Free energy of the ternary alloy on the dual martini lattice

The infinite dual martini lattice has sites A and B in each cell (x,y). The bonds are A–A(1,0), A–A(0,1), A–A(1,−1), A–B, A–B(−1,0), A–B(0,−1) and their translates, where a bare letter means cell 0. Each site holds an atom a, b or c, at equal chemical potentials. aᵢ is 1 if site i holds a, [ab]ᵢⱼ is 1 if the two sites hold one a and one b, both are otherwise 0, and so on. The Boltzmann weight has a factor (1/10)^([ab]ᵢⱼ) · (4/3)^([ac]ᵢⱼ) · (1/2)^([bc]ᵢⱼ) for each bond. Z sums these weights on a box of N sites with free boundaries. Bound p = lim (ln Z)/N, which is −βf per site.

Bounds are rounded outwards (lower ones down, upper ones up). Gaps and percentages come from the printed numbers.

Give the states a, b, c independent probabilities (1/2, 0, 1/2) on A; (107/215, 1/215, 107/215) on B. By Gibbs–Bogoliubov, p is at least any state's entropy plus its mean log weight, here 0.70635 + 0.00349 ln(1/10) + 1.49651 ln(4/3) + 0.00349 ln(1/2), so p ≥ 1.1264.

Order the sites by y, then x, then letter, and write the weight as a product of one factor W per site, which depends on that site and on a few earlier ones, its shield. Summing over the last site turns its W into a number R(shield), and so on backwards, so each site multiplies Z by between min R and max R. Moving a positive factor from some sites in one W to their translates in another leaves p unchanged, and can make R more even. Each site is numbered 0, and its shield 1, 2, … is the first k of its list, but always includes those before the semicolon, with which it interacts.
A: B(−1,0), A(−1,0), A(1,−1), B(0,−1), A(0,−1); A(2,−1), B(1,−1)
B: A; A(2,−1), A(1,−1), B(1,−1), A(3,−1), A(−1,0), B(2,−1)

With nothing moved, only the sites that interact with site 0 matter.
A: W = (1/10)^([ab]₀₁ + [ab]₀₂ + [ab]₀₃ + [ab]₀₄ + [ab]₀₅) · (4/3)^([ac]₀₁ + [ac]₀₂ + [ac]₀₃ + [ac]₀₄ + [ac]₀₅) · (1/2)^([bc]₀₁ + [bc]₀₂ + [bc]₀₃ + [bc]₀₄ + [bc]₀₅). The 243 sums run from R(abbbb) = 0.0001 + 0.1000 + 0.0833 = 0.1834 to R(ccccc) = 4.214 + 0.031 + 1 = 5.245.
B: W = (1/10)^([ab]₀₁) · (4/3)^([ac]₀₁) · (1/2)^([bc]₀₁), so R(a) = 1 + 1/10 + 4/3 = 73/30, R(b) = 1/10 + 1 + 1/2 = 8/5, R(c) = 4/3 + 1/2 + 1 = 17/6.
Hence, rounding outwards, 0.1834 × 8/5 ≤ e^(2p) ≤ 5.246 × 17/6, and −0.614 ≤ p ≤ 1.350.

At k = 1, move factors from 2 of A to 0 of A; 3 of A to 0 of A; 5 of A to 0 of A; 1 of A to 0 of B; 4 of A to 0 of B and 1 of B to 0 of A.
A: W = (1/10)^([ab]₀₁ + [ab]₀₂ + [ab]₀₃ + [ab]₀₄ + [ab]₀₅) · (4/3)^([ac]₀₁ + [ac]₀₂ + [ac]₀₃ + [ac]₀₄ + [ac]₀₅) · (1/2)^([bc]₀₁ + [bc]₀₂ + [bc]₀₃ + [bc]₀₄ + [bc]₀₅) · (2/5)^(3b₀ − b₁ − b₂ − b₃ − b₄ − b₅) · (1/3)^b₀. The 243 sums run from R(bbccc) = 0.1481 + 0.0167 + 1.5625 ≈ 1.727 to R(ccccc) = 4.214 + 0.001 + 1 = 5.215.
B: W = (1/10)^([ab]₀₁) · (4/3)^([ac]₀₁) · (1/2)^([bc]₀₁) · (2/5)^(2b₀) · 3^b₁, so R(a) = 1 + 2/125 + 4/3 = 881/375, R(b) = 3/10 + 12/25 + 3/2 = 57/25, R(c) = 4/3 + 2/25 + 1 = 181/75.
Hence, rounding outwards, 1.727 × 57/25 ≤ e^(2p) ≤ 5.215 × 181/75, and 0.685 ≤ p ≤ 1.267.

Next, arbitrary moved factors are optimized for each side separately, the lower one by a local search. The upper bound is then the Markov entropy decomposition, which replaces the entropy per site by that of a site given its shield. The upper bound's optimization stalled at k = 6. Gaps are relative to Δ = p + 0.7068, the gain over uniformly random states, which is 1.85 at the midpoint of the best bounds.
k | shield states | p ≥ | p ≤ | gap/Δ | time
1 | 246 | 1.136 | 1.167 | 1.7% | 0.6 s
2 | 252 | 1.136 | 1.167 | 1.7% | 0.6 s
3 | 270 | 1.136 | 1.167 | 1.7% | 0.7 s
4 | 324 | 1.136 | 1.161 | 1.4% | 1 s
5 | 486 | 1.139 | 1.161 | 1.2% | 1 s
6 | 1,458 | 1.139 | 1.161 | 1.2% | 5 s
7 | 4,374 | 1.139 | 1.156 | 0.92% | 49 s

The Bethe approximation, 1.1598, lies 0.21% of Δ above the best upper bound. At k = 5, the upper bound is 1.350 with nothing moved, 1.257 with one-site factors and 1.161 with pairs, as with all factors.

The local distribution that attains the k = 7 upper bound has, uncertified, ⟨[ab]ᵢⱼ⟩ = 0.001, ⟨[ac]ᵢⱼ⟩ = 0.555 and ⟨[bc]ᵢⱼ⟩ = 0.003, against 0.001, 0.499 and 0.001 in the product state.